Three-index conditions on a few orbitals: HAlN with Al–H at 2.3 Å, (7e, 8o)

The model geometry is linear, with these bond lengths in Å: Al–N 1.74; Al–H 1.58. From there Al–H is set to 2.3 Å, the pieces moving rigidly. H is the Coulomb Hamiltonian of 7 electrons in the 8 natural orbitals of a ²B₁ CASSCF/cc-pVDZ solution, with 7 inner orbitals (5 a₁, 1 b₁, 1 b₂) kept full. This finite model is defined by its integrals in double precision, and its lower bounds say nothing about the continuum.

Orbitals (C2v labels; main atomic weights):
1 (a₁): σ(Al–N); Al 3s 48%, N 2p 43%
2 (b₂): π(Al–N); N 2p 72%, Al 3p 26%
3 (a₁): σ(Al–N, Al–H); H 1s 46%, N 2p 26%
4 (b₁): π(Al–N); N 2p 85%, Al 3p 14%
5 (a₁): σ*(Al–N, Al–H); H 1s 40%, Al 3s 37%
6 (b₂): π*(Al–N); Al 3p 64%, N 2p 27%
7 (a₁): σ*(Al–N, Al–H); Al 3p 41%, N 2p 12%, non-valence 27%
8 (b₁): π*(Al–N); Al 3p 67%, N 2p 14%, non-valence 19%

The determinant Φ with occupations |22210000⟩ and unpaired spins up lies at −296.7381 hartree. E is H's lowest doublet eigenvalue, in millihartree (mEh) from there, and −E will be called the correlation energy. On which orbitals must T1 and T2′ be imposed to mend the DQG lower bound?

Energy bounds are rounded outwards (lower ones down, upper ones up). The gaps and percentages that follow come from the printed numbers.

⟨H⟩ is linear in the one- and two-electron density matrices (the moments), so its minimum under conditions that every state obeys is a lower bound, here certified in interval arithmetic. The minimizing moments are called the optimum. With annihilators a, occupations n = a†a and their total N, ⟨B†B⟩ ≥ 0 for any linear combination B of monomials aa (D), a†a† (Q) or a†a (G). For aaa (T1) or a†aa (T2), the three-electron terms cancel in ⟨B†B + BB†⟩ ≥ 0. T2′ is ⟨B†B + CC†⟩ ≥ 0, where C is of type a†aa and B adds single annihilators to it. With S_z = S = 1/2, the sum rules are ⟨X(N↑ − 4)⟩ = ⟨X(N↓ − 3)⟩ = ⟨XS₊⟩ = 0 for X = 1 or a†a.

Full CI (588 ²B₁ functions) gives a state Ψ with the leading weights |22210000⟩ 0.851, |22012000⟩ 0.055, |20210200⟩ 0.016, |11211100⟩ 0.011, |12111010⟩ 0.010, |21200101⟩ 0.0082 and occupations 1.947, 1.921, 1.847, 0.981, 0.172, 0.079, 0.031, 0.022. Another doublet lies only about 5.0 mEh higher, so an optimum may resemble a mixture of states more than Ψ. Ψ proves E ≤ −133.518 and is numerically exact, so a lower bound's gap to that is its own slack. DQG gives E ≥ −153.32 in 1.4 s, a gap of 19.802 mEh, or 15% of the correlation energy.

Restricted to k orbitals, T1 and T2′ are matrices with one row for each operator, or C(2k,3) + 2k C(2k,2) + 2k rows. The DQG optimum, with (uncertified) occupations 1.922, 1.577, 1.814, 1.306, 0.216, 0.080, 0.035, 0.050, violates them by over 10⁻⁵ on 5 of the 28 pairs, 35 of the 56 triples and 65 of the 70 quadruples of orbitals. An eigenvalue is the least value of a condition's mean square over B with coefficients of norm 1. Each line below adds the conditions on one of the most violated sets to DQG, or on all sets of a size at once, as separate matrices.
orbitals | rows | lowest eigenvalue | E ≥ | DQG gap closed
{4,8} | 32 | −0.010 | −153.24 | 0.4%
{2,6} | 32 | −0.0088 | −153.26 | 0.3%
{2,4,6} | 116 | −0.015 | −152.90 | 2.1%
{2,4,8} | 116 | −0.014 | −153.04 | 1.4%
{1,4,8} | 116 | −0.013 | −153.17 | 0.8%
{2,4,6,8} | 288 | −0.021 | −150.77 | 13%
{1,3,5,7} | 288 | −0.020 | −150.71 | 13%
{1,2,3,6} | 288 | −0.017 | −152.83 | 2.5%
{1,4,5,8} | 288 | −0.017 | −152.83 | 2.5%
all pairs | 896 | – | −153.12 | 1.0%
all triples | 6496 | – | −151.65 | 8.4%

Now grow the best of those quadruples, 1 [σ(Al–N)], 3 [σ(Al–N, Al–H)] and 5, 7 [σ*(Al–N, Al–H)], by adding each time the orbital that exposes the lowest eigenvalue. The DQG optimum violates T1 on the set. For B = a₇↑a₅↑a₃↑ (braces are anticommutators), {B†, B} = n₃↑n₅↑n₇↑ + (1−n₃↑)(1−n₅↑)(1−n₇↑) = 1 − n₃↑ − n₅↑ − n₇↑ + n₃↑n₅↑ + n₃↑n₇↑ + n₅↑n₇↑ has the rounded mean 0.000 in Ψ, but −0.007 in that optimum.
The DQG optimum violates T2′ on the set. Take B₁ = a†₇↑a₃↓a₁↓, B₂ = a†₁↑a₇↓a₁↓ and B₃ = a†₁↑a₅↓a₁↓.
rounded mean of | Ψ | DQG
{B₁†, B₁} = n₁↓n₃↓(1−n₇↑) + (1−n₁↓)(1−n₃↓)n₇↑ = n₇↑ + n₁↓n₃↓ − n₁↓n₇↑ − n₃↓n₇↑ | 0.8904 | 0.8872
{B₂†, B₂} = (1−n₁↑)n₁↓n₇↓ + n₁↑(1−n₁↓)(1−n₇↓) | 0.0188 | 0.0132
{B₃†, B₃} = (1−n₁↑)n₁↓n₅↓ + n₁↑(1−n₁↓)(1−n₅↓) | 0.0112 | 0.0030
{B₁†, B₂} = −[n₁↓ + (1−n₁↓)]a†₁↑a†₃↓a₇↓a₇↑ = −a†₁↑a†₃↓a₇↓a₇↑ | 0.0089 | 0.0074
{B₁†, B₃} = [n₁↓ + (1−n₁↓)]a†₁↑a†₃↓a₇↑a₅↓ = a†₁↑a†₃↓a₇↑a₅↓ | −0.0407 | −0.0395
{B₂†, B₃} = [(1−n₁↑)n₁↓ − n₁↑(1−n₁↓)]a†₇↓a₅↓ = −(n₁↑ − n₁↓)a†₇↓a₅↓ | 0.0048 | 0.0070
For B = B₁ − 6B₂ + 12B₃, the last column gives ⟨B†B + BB†⟩ = 0.8872 + 36×0.0132 + 144×0.0030 − 12×0.0074 − 24×0.0395 − 144×0.0070 = −0.2504, against 1.4052 in Ψ. With 288 rows on {1,3,5,7} (1.9 s), E ≥ −150.71: 13% of the DQG gap is closed.

Adding orbital 2, 4, 6 or 8 would expose an eigenvalue of −0.0074, −0.0097, −0.0099 or −0.0062, so 6 [π*(Al–N)] is next. The previous optimum violates T1 on the enlarged set. Take B₁ = a₇↑a₆↑a₃↓, B₂ = a₆↑a₅↑a₁↓ and B₃ = a₆↑a₅↑a₃↓.
rounded mean of | Ψ | optimum
{B₁†, B₁} = n₃↓n₆↑n₇↑ + (1−n₃↓)(1−n₆↑)(1−n₇↑) = 1 − n₃↓ − n₆↑ − n₇↑ + n₃↓n₆↑ + n₃↓n₇↑ + n₆↑n₇↑ | 0.0707 | 0.0820
{B₂†, B₂} = n₁↓n₅↑n₆↑ + (1−n₁↓)(1−n₅↑)(1−n₆↑) | 0.0160 | 0.0159
{B₃†, B₃} = n₃↓n₅↑n₆↑ + (1−n₃↓)(1−n₅↑)(1−n₆↑) | 0.0105 | 0.0138
{B₁†, B₂} = −[n₆↑ + (1−n₆↑)]a†₃↓a†₇↑a₅↑a₁↓ = −a†₃↓a†₇↑a₅↑a₁↓ | −0.0163 | −0.0193
{B₁†, B₃} = −[n₃↓n₆↑ − (1−n₃↓)(1−n₆↑)]a†₇↑a₅↑ = (1 − n₃↓ − n₆↑)a†₇↑a₅↑ | 0.0093 | 0.0043
{B₂†, B₃} = [n₅↑n₆↑ − (1−n₅↑)(1−n₆↑)]a†₁↓a₃↓ = −(1 − n₅↑ − n₆↑)a†₁↓a₃↓ | 0.0038 | 0.0142
For B = B₁ + 3B₂ − 3B₃, the last column gives ⟨B†B + BB†⟩ = 0.0820 + 9×0.0159 + 9×0.0138 − 6×0.0193 − 6×0.0043 − 18×0.0142 = −0.0479, against 0.0872 in Ψ.
The previous optimum violates T2′ on the enlarged set. Take B₁ = a†₁↑a₆↑a₃↓, B₂ = a†₃↑a₆↑a₃↓ and B₃ = a†₃↑a₆↑a₁↓.
rounded mean of | Ψ | optimum
{B₁†, B₁} = (1−n₁↑)n₃↓n₆↑ + n₁↑(1−n₃↓)(1−n₆↑) = n₁↑ − n₁↑n₃↓ − n₁↑n₆↑ + n₃↓n₆↑ | 0.0705 | 0.0822
{B₂†, B₂} = (1−n₃↑)n₃↓n₆↑ + n₃↑(1−n₃↓)(1−n₆↑) | 0.0169 | 0.0218
{B₃†, B₃} = n₁↓(1−n₃↑)n₆↑ + (1−n₁↓)n₃↑(1−n₆↑) | 0.0174 | 0.0107
{B₁†, B₂} = −[n₃↓n₆↑ − (1−n₃↓)(1−n₆↑)]a†₃↑a₁↑ = (1 − n₃↓ − n₆↑)a†₃↑a₁↑ | 0.0127 | 0.0053
{B₁†, B₃} = −[n₆↑ + (1−n₆↑)]a†₃↑a†₃↓a₁↓a₁↑ = −a†₃↑a†₃↓a₁↓a₁↑ | −0.0141 | −0.0121
{B₂†, B₃} = [(1−n₃↑)n₆↑ − n₃↑(1−n₆↑)]a†₃↓a₁↓ = −(n₃↑ − n₆↑)a†₃↓a₁↓ | 0.0059 | 0.0150
For B = B₁ − 3B₂ + 4B₃, the last column gives ⟨B†B + BB†⟩ = 0.0822 + 9×0.0218 + 16×0.0107 − 6×0.0053 − 8×0.0121 − 24×0.0150 = −0.0390, against 0.1704 in Ψ. With 580 rows on {1,3,5,6,7} (2.6 s), E ≥ −150.11: 16% of the DQG gap is closed.

Adding orbital 2, 4 or 8 would expose an eigenvalue of −0.024, −0.014 or −0.0091, so 2 [π(Al–N)] is next. The previous optimum violates T1 on the enlarged set. For B = a₆↑a₂↓a₂↑, {B†, B} = n₂↑n₂↓n₆↑ + (1−n₂↑)(1−n₂↓)(1−n₆↑) = 1 − n₂↑ − n₂↓ − n₆↑ + n₂↑n₂↓ + n₂↑n₆↑ + n₂↓n₆↑ has the mean 0.002 in Ψ, but −0.007 in that optimum.
The previous optimum violates T2′ on the enlarged set. Take B₁ = a†₃↓a₆↑a₂↓ and B₂ = a†₅↑a₆↑a₂↑.
rounded mean of | Ψ | optimum
{B₁†, B₁} = n₂↓(1−n₃↓)n₆↑ + (1−n₂↓)n₃↓(1−n₆↑) = n₃↓ − n₂↓n₃↓ + n₂↓n₆↑ − n₃↓n₆↑ | 0.0191 | 0.3003
{B₂†, B₂} = n₂↑(1−n₅↑)n₆↑ + (1−n₂↑)n₅↑(1−n₆↑) | 0.0070 | 0.0027
{B₁†, B₂} = −[n₆↑ + (1−n₆↑)]a†₂↓a†₅↑a₃↓a₂↑ = −a†₂↓a†₅↑a₃↓a₂↑ | −0.0002 | −0.0433
In the last column the cross term's size exceeds the Cauchy–Schwarz limit √(0.3003×0.0027) = 0.0285. For B = B₁ + 5B₂, ⟨B†B + BB†⟩ = 0.3003 + 25×0.0027 − 10×0.0433 = −0.0652, against 0.1921 in Ψ. With 1,024 rows on {1,2,3,5,6,7} (5.3 s), E ≥ −146.43: 35% of the DQG gap is closed.

Adding orbital 4 or 8 would expose an eigenvalue of −0.013 or −0.0098, so 4 [π(Al–N)] is next. With 1,652 rows on {1,2,3,4,5,6,7} (7.5 s), E ≥ −144.40: 45% of the DQG gap is closed.

Orbital 8 [π*(Al–N)] comes last. With 2,496 rows on {1,2,3,4,5,6,7,8} (17 s), E ≥ −134.663: 94% of the DQG gap is closed, and 1.145 mEh (0.86% of the correlation energy) is left.